The scattering length of the finite-range potential r³ in the s wave, bounded by its Born series

In the continuum in three dimensions, H = −∇² + g v(r) (ħ = 1, mass ½), with v(r) = r³ for r < 1 and v = 0 beyond. At zero energy and ℓ = 0 the radial function R approaches 1 − a/r. How tightly do N Born terms confine a at g = 60 and g = −5, and what changes with ℓ = 1?

Bounds are rounded outwards (lower ones down, upper ones up), as is the limit on the eigenvalues x, but coefficients in formulas go to the nearest. Percentages, except shares of μ, come from the printed numbers.

Expand R = Σ(−g)ⁿfₙ from the free solution f₀ = 1. Later orders are bounded and solve −fₙ₊₁″ − 2fₙ₊₁′/r = v fₙ with fₙ₊₁′(1) = −fₙ₊₁(1). Then a = m₀g − m₁g² + m₂g³ − …, with mₙ = fₙ₊₁(1).

v f₀ = r³
f₁ = 1/5 − r⁵/30
m₀ = 1/6 ≈ 0.1666667
v f₁ = r³/5 − r⁸/30
f₂ = 11/300 − r⁵/150 + r¹⁰/3300
m₁ = 1/33 ≈ 0.03030303
v f₂ = 11r³/300 − r⁸/150 + r¹³/3300
f₃ = 331/49500 − 11r⁵/9000 + r¹⁰/16500 − r¹⁵/792000
m₂ = 35/6336 ≈ 0.005523990
v f₃ = 331r³/49500 − 11r⁸/9000 + r¹³/16500 − r¹⁸/792000
f₄ = 6437/5280000 − 331r⁵/1485000 + r¹⁰/90000 − r¹⁵/3960000 + r²⁰/332640000
m₃ = 67/66528 ≈ 0.001007095
m₄ = 2329/12684672, m₅ = 59233/1769511744

These are moments of a positive measure μ on the eigenvalues x of the Birman–Schwinger kernel K = √v (−∇²)⁻¹ √v, and a = ∫ g dμ/(1 + gx). Here Tr K = 1/5 = 0.2 and Tr K² = 1/30 ≈ 0.033333, which exceeds each x², so 0 < x < 1/5.4. For g > −5.4, Jensen's inequality for dμ shows that (g/6)/(1 + 2g/11) is below a for repulsion and above it for attraction. For x dμ it gives a ≤ g/6 − (g²/33)/(1 + 35g/192). For (1 − 5.4x)dμ, whose mean is (m₁ − 5.4m₂)/(m₀ − 5.4m₁) = 5/32, it gives a ≥ (16g/825)/(1 + 5g/32) + (81g/550)/(1 + 5g/27). With m₀m₂ − m₁² = 1/418176, m₀m₃ − m₁m₂ = 1/2195424 and m₁m₃ − m₂² = 1/281014272, the two-point Gauss rule sharpens the first formula to (g/6 + g²/693)/(1 + 4g/21 + g²/672). Decimals are shown rounded, while these formulas, the Born sums and the bounds use unrounded ones. The tables use such rules for N moments, fixing nodes at the ends of the range as needed (Radau, Lobatto), and gaps are relative to a as found by direct integration.

At g = 60 the series diverges, its radius being below m₀/m₁ ≈ 5.500:
N | Born sum | lower | upper | gap
1 | 10.00 | 0.825 | 10.00 | 1070%
2 | −99.09 | 0.839 | 0.993 | 18%
3 | 1094 | 0.841 | 0.8615 | 2.4%
4 | −11960 | 0.85432 | 0.8607 | 0.75%
5 | 130800 | 0.85434 | 0.854514 | 0.020%
6 | −1431000 | 0.85449054 | 0.854512 | 0.0025%
Direct integration (uncertified) gives 0.85449106, so the upper bound has 97% of the slack at N = 4. The hard sphere's a ≤ 1 beats the upper bound up to N = 1.

At g = −5 the sector has no bound state, since 5 < 5.4:
N | Born sum | lower | upper | gap
1 | −0.8333 | −11.25 | −0.83 | 111%
2 | −1.591 | −11.07 | −9.16 | 20%
3 | −2.281 | −10.39 | −9.3894 | 11%
4 | −2.911 | −9.51 | −9.399255 | 1.2%
5 | −3.485 | −9.39972 | −9.39928980 | 0.0046%
Direct integration (uncertified) gives −9.39929022, so the four-term sum misses by 69% and the Gauss rule by 0.00037%.

With ℓ = 1, R approaches r − a/r², R/r = Σ(−g)ⁿfₙ, f₀ = 1 and −fₙ₊₁″ − 4fₙ₊₁′/r = v fₙ with fₙ₊₁′(1) = −3fₙ₊₁(1):
v f₀ = r³
f₁ = 1/15 − r⁵/40
m₀ = 1/24 ≈ 0.04166667
v f₁ = r³/15 − r⁸/40
f₂ = 13/3600 − r⁵/600 + r¹⁰/5200
m₁ = 1/468 ≈ 0.002136752
v f₂ = 13r³/3600 − r⁸/600 + r¹³/5200
f₃ = 133/702000 − 13r⁵/144000 + r¹⁰/78000 − r¹⁵/1404000
m₂ = 5/44928 ≈ 0.0001112892
v f₃ = 133r³/702000 − 13r⁸/144000 + r¹³/78000 − r¹⁸/1404000
f₄ = 1667/168480000 − 133r⁵/28080000 + r¹⁰/1440000 − r¹⁵/21060000 + r²⁰/645840000
m₃ = 1/172224 ≈ 5.806392×10⁻⁶
Now Tr K = 1/15 ≈ 0.066667, so 0 < x < 1/15. For g > −15, (6g/169)/(1 + 7g/144) + (25g/4056)/(1 + g/15) ≤ a ≤ g/24 − (g²/468)/(1 + 5g/96). At g = 60 that is 0.617 ≤ a ≤ 0.6352, around the integrated 0.62965, a gap of 2.9% instead of 2.4%. The Gauss rule (g/24 + g²/3588)/(1 + 4g/69 + g²/3312) gives a ≥ 0.62950. Numerically, the largest x is 1/19.16 instead of 1/5.485, and its share of μ 98% instead of 99.7%.